Where Temple's bound loses for ¹Σ⁺, ³Σ⁺ and ³Π in BeHeH⁵⁺ (line, R = 1 bohr)

Two electrons move in the continuum around fixed nuclei: Be, H and He lie on a line in that order, with spacing R, where R = 1. In atomic units Ĥ = h₁ + h₂ + 1/r₁₂, with h = −∇²/2 − 4/r_Be − 1/r_H − 2/r_He. Energies omit the nuclear repulsion, 2/1 + 4/1 + 8/2 = 10. The point group is C∞v, of whose rotations about the z axis only multiples of 45° are used to sort the states. In each of the sectors ¹Σ⁺ (totally symmetric), ³Σ⁺ and ³Π (transforming like x), the levels are E₀ ≤ E₁ ≤ …, with each multiplet counted once. How is a trial function's residual spread over kinetic energy, and what does weighting it gain?

Bounds are rounded outwards (lower ones and ρ down, upper ones up), and gaps and percentages come from the printed numbers. Gaps, w and w·m are rounded up, and shares of ‖r‖² down.

Certified lower bounds on the levels of h include −10.027 (1σ), −5.471 (2σ), −3.984 (3σ), −3.789 (1π), −3.315 (4σ), −2.638 (2π) and −1.962 (3π). Their sums bound the levels of Ĥ, as the repulsion is positive. Bazley's projection, 1/r₁₂ ≥ (Q r₁₂ Q)⁻¹ with Q spanned by the pairs of 34 orbitals, restores part of it:

sector | some low configurations without repulsion | Bazley's E₀ ≥ | Bazley's E₁ ≥
¹Σ⁺ | (1σ)² −20.054, 1σ 2σ −15.498, 1σ 3σ −14.011 | −17.946 | −14.759
³Σ⁺ | 1σ 2σ −15.498, 1σ 3σ −14.011, 1σ 4σ −13.342 | −14.810 | −13.247
³Π | 1σ 1π −13.816, 1σ 2π −12.665, 1σ 3π −11.989 | −12.952 | −12.075

For a normalized ψ of K symmetrized correlated Gaussians, λ = ⟨Ĥ⟩ is an upper bound and r = (Ĥ − λ)ψ is the residual. If λ < ρ ≤ E₁, then (Ĥ − E₀)(Ĥ − ρ) ≥ 0, which gives Temple's E₀ ≥ λ − ‖r‖²/(ρ − λ). Even with half its kinetic energy, h is certified to stay above −19.9. So with T the electrons' kinetic energy and any s > 0, Ĥ + c ≥ (T + s)/2 for c = 39.8 + s/2. Dividing the product by Ĥ + c discounts the residual's short wavelengths, and gives the weighted bound E₀ ≥ λ − μ(ρ + c)/(ρ − λ) for a certified μ ≥ 2⟨r|(T + s)⁻¹|r⟩. Both norms are rounded up far enough to cover the rounding of λ.

Both norms come from m(t) = ⟨r|exp(−tT)|r⟩, in which kinetic energies above about 1/t are damped: ‖r‖² = m(0), and μ must be at least 2∫exp(−st)m(t)dt over t > 0. That integrand is convex, so trapezoids overestimate it, and any μ ≥ Σ w·m will do. The weight w is exp(−st) times the lengths of the intervals beside t, with 2/s for the unbounded one. Each sector's first table has m for several bases, and that sum for the largest, all rounded up. Its second compares some smaller bases' gaps with their error, estimated by the height δ of their λ above the best one.

¹Σ⁺ has ρ = −14.759, s = 10 and c = 44.8:

t | m, K = 8 | m, K = 32 | m, K = 128 | w | w·m
0 | 42.1 | 9.00 | 1.40 | 2.00×10⁻⁷ | 2.80×10⁻⁷
2×10⁻⁷ | not computed | not computed | 0.206 | 1.00×10⁻⁶ | 2.06×10⁻⁷
1×10⁻⁶ | not computed | not computed | 0.0569 | 4.80×10⁻⁶ | 2.74×10⁻⁷
5×10⁻⁶ | not computed | 2.13 | 0.0188 | 1.90×10⁻⁵ | 3.58×10⁻⁷
2×10⁻⁵ | not computed | 0.778 | 0.00641 | 9.50×10⁻⁵ | 6.09×10⁻⁷
0.0001 | 12.1 | 0.302 | 0.00172 | 0.000480 | 8.26×10⁻⁷
0.0005 | 3.87 | 0.0982 | 0.000404 | 0.00190 | 7.68×10⁻⁷
0.002 | 1.39 | 0.0285 | 0.000123 | 0.00932 | 1.15×10⁻⁶
0.01 | 0.262 | 0.00558 | 2.72×10⁻⁵ | 0.0435 | 1.19×10⁻⁶
0.05 | 0.0450 | 0.000799 | 3.28×10⁻⁶ | 0.116 | 3.81×10⁻⁷
0.2 | 0.00842 | 0.000106 | 3.04×10⁻⁷ | 0.0474 | 1.45×10⁻⁸

The sum is at most 6.06×10⁻⁶. With μ = 6.06×10⁻⁶ and λ = −17.7229746 the gap is 6.06×10⁻⁶·30.041/2.9639746 ≤ 0.0000615, against Temple's 1.40/2.9639746 ≤ 0.473. So E₀ ∈ [−17.7230361, −17.7229746].

K | λ | δ | ‖r‖² | μ | Temple gap/δ | weighted gap/δ
1 | −16.299 | 1.42 | 133 | 2.50 | 61 | 34
2 | −17.363 | 0.360 | 119 | 0.724 | 127 | 23
4 | −17.615 | 0.108 | 82.9 | 0.215 | 269 | 21
8 | −17.700 | 0.0230 | 42.1 | 0.0474 | 622 | 21
16 | −17.7191 | 0.00387 | 19.1 | 0.00845 | 1667 | 22

³Σ⁺ has ρ = −13.247, s = 10 and c = 44.8:

t | m, K = 16 | m, K = 64 | m, K = 256 | w | w·m
0 | 22.5 | 4.77 | 0.900 | 1.00×10⁻⁶ | 9.00×10⁻⁷
1×10⁻⁶ | not computed | not computed | 0.0304 | 5.00×10⁻⁶ | 1.52×10⁻⁷
5×10⁻⁶ | not computed | 1.02 | 0.00844 | 1.90×10⁻⁵ | 1.61×10⁻⁷
2×10⁻⁵ | not computed | 0.474 | 0.00312 | 9.50×10⁻⁵ | 2.97×10⁻⁷
0.0001 | 5.55 | 0.173 | 0.00104 | 0.000480 | 5.00×10⁻⁷
0.0005 | 2.31 | 0.0447 | 0.000364 | 0.00190 | 6.92×10⁻⁷
0.002 | 0.969 | 0.0136 | 0.000140 | 0.00932 | 1.31×10⁻⁶
0.01 | 0.230 | 0.00308 | 3.50×10⁻⁵ | 0.0435 | 1.53×10⁻⁶
0.05 | 0.0307 | 0.000453 | 4.22×10⁻⁶ | 0.116 | 4.90×10⁻⁷
0.2 | 0.00338 | 5.29×10⁻⁵ | 4.15×10⁻⁷ | 0.0474 | 1.97×10⁻⁸

The sum is at most 6.06×10⁻⁶. With μ = 6.06×10⁻⁶ and λ = −14.796500 the gap is 6.06×10⁻⁶·31.553/1.549500 ≤ 0.000124, against Temple's 0.900/1.549500 ≤ 0.581. So E₀ ∈ [−14.796624, −14.796500].

K | λ | δ | ‖r‖² | μ | Temple gap/δ | weighted gap/δ
1 | −13.284 | 1.51 | 79.9 | 2.11 | 1430 | 1192
2 | −14.261 | 0.536 | 77.8 | 0.708 | 143 | 41
4 | −14.589 | 0.208 | 56.5 | 0.271 | 202 | 31
8 | −14.729 | 0.0675 | 39.2 | 0.104 | 392 | 33
16 | −14.779 | 0.0175 | 22.5 | 0.0321 | 839 | 38

³Π has ρ = −12.075, s = 10 and c = 44.8 (its Gaussians also reach ³Φ, which Bazley's bound puts above −11.287):

t | m, K = 16 | m, K = 64 | m, K = 256 | w | w·m
0 | 17.3 | 3.94 | 1.02 | 1.00×10⁻⁶ | 1.02×10⁻⁶
1×10⁻⁶ | not computed | not computed | 0.0483 | 5.00×10⁻⁶ | 2.42×10⁻⁷
5×10⁻⁶ | not computed | 0.567 | 0.0154 | 1.90×10⁻⁵ | 2.93×10⁻⁷
2×10⁻⁵ | not computed | 0.201 | 0.00657 | 9.50×10⁻⁵ | 6.25×10⁻⁷
0.0001 | 2.82 | 0.0659 | 0.00265 | 0.000480 | 1.28×10⁻⁶
0.0005 | 0.933 | 0.0201 | 0.00105 | 0.00190 | 2.00×10⁻⁶
0.002 | 0.321 | 0.00742 | 0.000476 | 0.00932 | 4.44×10⁻⁶
0.01 | 0.0884 | 0.00192 | 0.000161 | 0.0435 | 7.01×10⁻⁶
0.05 | 0.0179 | 0.000355 | 2.95×10⁻⁵ | 0.116 | 3.43×10⁻⁶
0.2 | 0.00262 | 4.91×10⁻⁵ | 3.60×10⁻⁶ | 0.0474 | 1.71×10⁻⁷

The sum is at most 2.06×10⁻⁵. With μ = 2.06×10⁻⁵ and λ = −12.929750 the gap is 2.06×10⁻⁵·32.725/0.854750 ≤ 0.000789, against Temple's 1.02/0.854750 ≤ 1.20. So E₀ ∈ [−12.930539, −12.929750].

K | λ | δ | ‖r‖² | μ | Temple gap/δ | weighted gap/δ
2 | −12.568 | 0.362 | 71.6 | 0.546 | 401 | 100
4 | −12.812 | 0.118 | 51.7 | 0.166 | 594 | 62
8 | −12.894 | 0.0358 | 26.6 | 0.0480 | 907 | 54

At most 2.72 m(t) of ‖r‖² can lie at kinetic energies T < 1/t, so the rest lies higher. That share is shown for the largest basis, using a lower bound on its ‖r‖². The table also gives the factors by which the error and the two norms fall as K grows, and the enclosure's width relative to the ionization energy (the ion's ground energy, from a separate trial function, less this level's upper bound: −10.023 + 17.722 = 7.699 for ¹Σ⁺, −10.023 + 14.796 = 4.773 for ³Σ⁺, −10.023 + 12.929 = 2.906 for ³Π).

sector | share of ‖r‖² | K | δ falls by | μ by | ‖r‖² by | width | seconds for the largest basis
¹Σ⁺ | 1 − 2.72·0.0569/1.39 ≥ 88% at T > 1000000 | 4 → 16 | 28 | 25 | 4.3 | 0.00080% | 15
³Σ⁺ | 1 − 2.72·0.0304/0.898 ≥ 90% at T > 1000000 | 4 → 16 | 12 | 8.4 | 2.5 | 0.0026% | 45
³Π | 1 − 2.72·0.0483/1.00 ≥ 86% at T > 1000000 | 2 → 8 | 10 | 11 | 2.7 | 0.027% | 74